The lowest energy per electron in the attractive Hubbard model on the square-octagon lattice

Spin-½ electrons move on an infinite two-dimensional lattice with sites A, B, C and D in each cell. Each cell's bonds, with the far end's cell offset in brackets, are of two types:
  α (in squares): A–B, A–D, B–C, C–D
  β (between squares): A–C(1,0), B–D(0,1)
Each site has three bonds.

  H = −Σ_bonds t T_ij + Σ_sites U d_i,

with T_ij = Σ_σ (c†_iσ c_jσ + h.c.), n_i = n_i↑ + n_i↓ and d_i = n_i↑ n_i↓. Here t = 1 and U = −2. What is the least x = x_c for which H + xN ≥ 0 at every electron number N? Then −x_c is the infimum of the energy per electron.

Bounds are rounded outwards (lower ones down, upper ones up), and Lanczos's values of Δ up. Percentages come from the printed bounds.

A lower bound on x_c. A pair of energy Δ shows that x_c ≥ −Δ/2. At wave vector k the one-electron levels solve ε⁴ − 6ε² + (4 cos k₁ + 4 cos k₂)ε + 1 − 2 cos(k₁ + k₂) − 2 cos(k₁ − k₂) = 0. Apply c†_A↑ c†_A↓ + c†_B↑ c†_B↓ + c†_C↑ c†_C↓ + c†_D↑ c†_D↓, summed over the cells R with phase exp(ik·R) at k = (0, 0), to the empty lattice. Lanczos's recursion from this state has the diagonal elements −2, 0, 0, 0, 0 and squared couplings 12, 32/3, 22/3, 102/11. Two vectors give Δ = −1 − √(1 + 12) ≤ −4.6055, and further ones −5.4438, −5.6843 and −5.7960.
A larger basis has every configuration, up to translation, that H reaches in a few steps from a pair within one site. With 112 of them, the lowest Δ is about −5.819 at k = (0, 0), −5.701 at (0, π/2), −5.511 at (0, π), −5.710 at (π/3, π/3), −5.403 at (2π/3, 2π/3), −5.369 at (π, π/2) and −5.066 at (π, π). At k = (0, 0) the proved bounds are:
steps | configurations | x_c is at least
1 | 16 | 2.3027
2 | 36 | 2.7271
3 | 68 | 2.8450
4 | 112 | 2.9096
6 | 228 | 2.9730
9 | 484 | 3.0003
12 | 836 | 3.0089
One electron at k = (0, 0) has energy at most −3.0000, so x_c ≥ 3, which is no better.

An upper bound. Spread the terms of one cell of H + xN over equivalent places in a cluster operator h, or in several (I, II, …). The whole is then a positive sum of symmetric copies of these, so if the empty state is lowest in each, it is an exact ground state. The table has the least x for which this was proved, with each type of term's total shared equally and with the shares optimized. In equal sharing, each of several clusters counts once for every symmetric copy that it has per cell. All sites are equivalent. Sites are named by position, so B10 is site B of cell (1,0).
row | sites | bonds | equal weights | optimized | excess over 3.0089 | seconds
(a) | A00 B00; A00 C10 | 1α; 1β | 3.542 | 3.542 | 18% | <0.1
(b) | A00 B00 D01 | 1α 1β | 3.824 | 3.387 | 13% | <0.1
(c) | A00 B00 C00 D01 | 2α 1β | 3.849 | 3.303 | 9.8% | <0.1
(d) | A00 B00 C00 D00 D01 | 4α 1β | 3.617 | 3.255 | 8.2% | 0.1
(e) | A00 B00 C00 D00 D01 C10 | 4α 2β | 3.639 | 3.221 | 7.0% | 0.3
(f) | A00 B00 C00 D00 A01 C01 D01 | 6α 1β | 4.608 | 3.197 | 6.3% | 1
(g) | A01 B10 A11 B11 C11 D11 D12 | 4α 3β | 4.042 | 3.195 | 6.2% | 1
(h) | A00 B00 C00 D00 A01 B01 C01 D01 | 8α 1β | 4.930 | 3.180 | 5.7% | 4
(i) | A01 B10 A11 B11 C11 D11 D12 C21 | 4α 4β | 4.502 | 3.175 | 5.5% | 4

Row (a), with sites numbered from 1 as listed, has bonds α 12 in I and β 12 in II. At x = 3.55, take
  h on I = −4 T_12 − 5.333(d_1 + d_2)/2 + 9.467(n_1 + n_2)/2.
  h on II = −2 T_12 − 2.667(d_1 + d_2)/2 + 4.733(n_1 + n_2)/2.
With 1, 2, … electrons the lowest levels are all positive: about 0.73, 0.02, 7.53, 13.60 on I; 0.37, 0.01, 3.77, 6.80 on II. So x_c ≤ 3.55. The table's 3.542 has a separate certificate, not shown, with less rounded coefficients.

Row (b) has bonds α 12, β 23. At x = 3.39, take
  h = −4 T_12 − 2 T_23 − 2.667 d_1 − 5.543 d_2 + 0.21 d_3 + 4.52 n_1 + 7.549 n_2 + 1.491 n_3.
The levels are all positive: about 0.32, 0.01, 2.06, 3.97, 12.73, 19.12. So x_c ≤ 3.39. The table's 3.387 has a separate certificate.

Row (d) has bonds α 12 14 23 34, β 25. At x = 3.26, take
  h = −3.682(T_12 + T_23)/2 − 0.318(T_14 + T_34)/2 − 2 T_25 − 2.508(d_1 + d_3)/2 − 4.719 d_2 + 0.332 d_4 − 1.105 d_5 + 4.246(n_1 + n_3)/2 + 6.633 n_2 + 0.079 n_4 + 2.082 n_5.
The levels are all positive: about 0.004, 0.008, 0.18, 0.60, 2.38, 3.44, 5.24, 6.31, 13.34, 18.08. So x_c ≤ 3.26. The table's 3.255 has a separate certificate.

Row (e) has bonds α 12 14 23 34, β 16 25. At x = 3.23, take
  h = −1.91 T_12 − 1.807(T_14 + T_23)/2 − 0.283 T_34 − 2(T_16 + T_25)/2 − 5.863(d_1 + d_2)/2 − 1.333(d_3 + d_4)/2 − 0.804(d_5 + d_6)/2 + 8.59(n_1 + n_2)/2 + 2.41(n_3 + n_4)/2 + 1.92(n_5 + n_6)/2.
The levels are all positive: about 0.14, 0.01, 0.65, 1.09, 1.87, 2.45, 3.54, 4.34, 6.91, 8.78, 13.99, 17.84. So x_c ≤ 3.23. The table's 3.221 has a separate certificate.

Row (i) is best, and equal weights reach only 3.542. Result: 3.0089 ≤ x_c ≤ 3.175. So no larger complex can lie more than 0.1661 per electron below the best of the trial states. The upper bound comes from row (i), by a separate certificate that is not shown.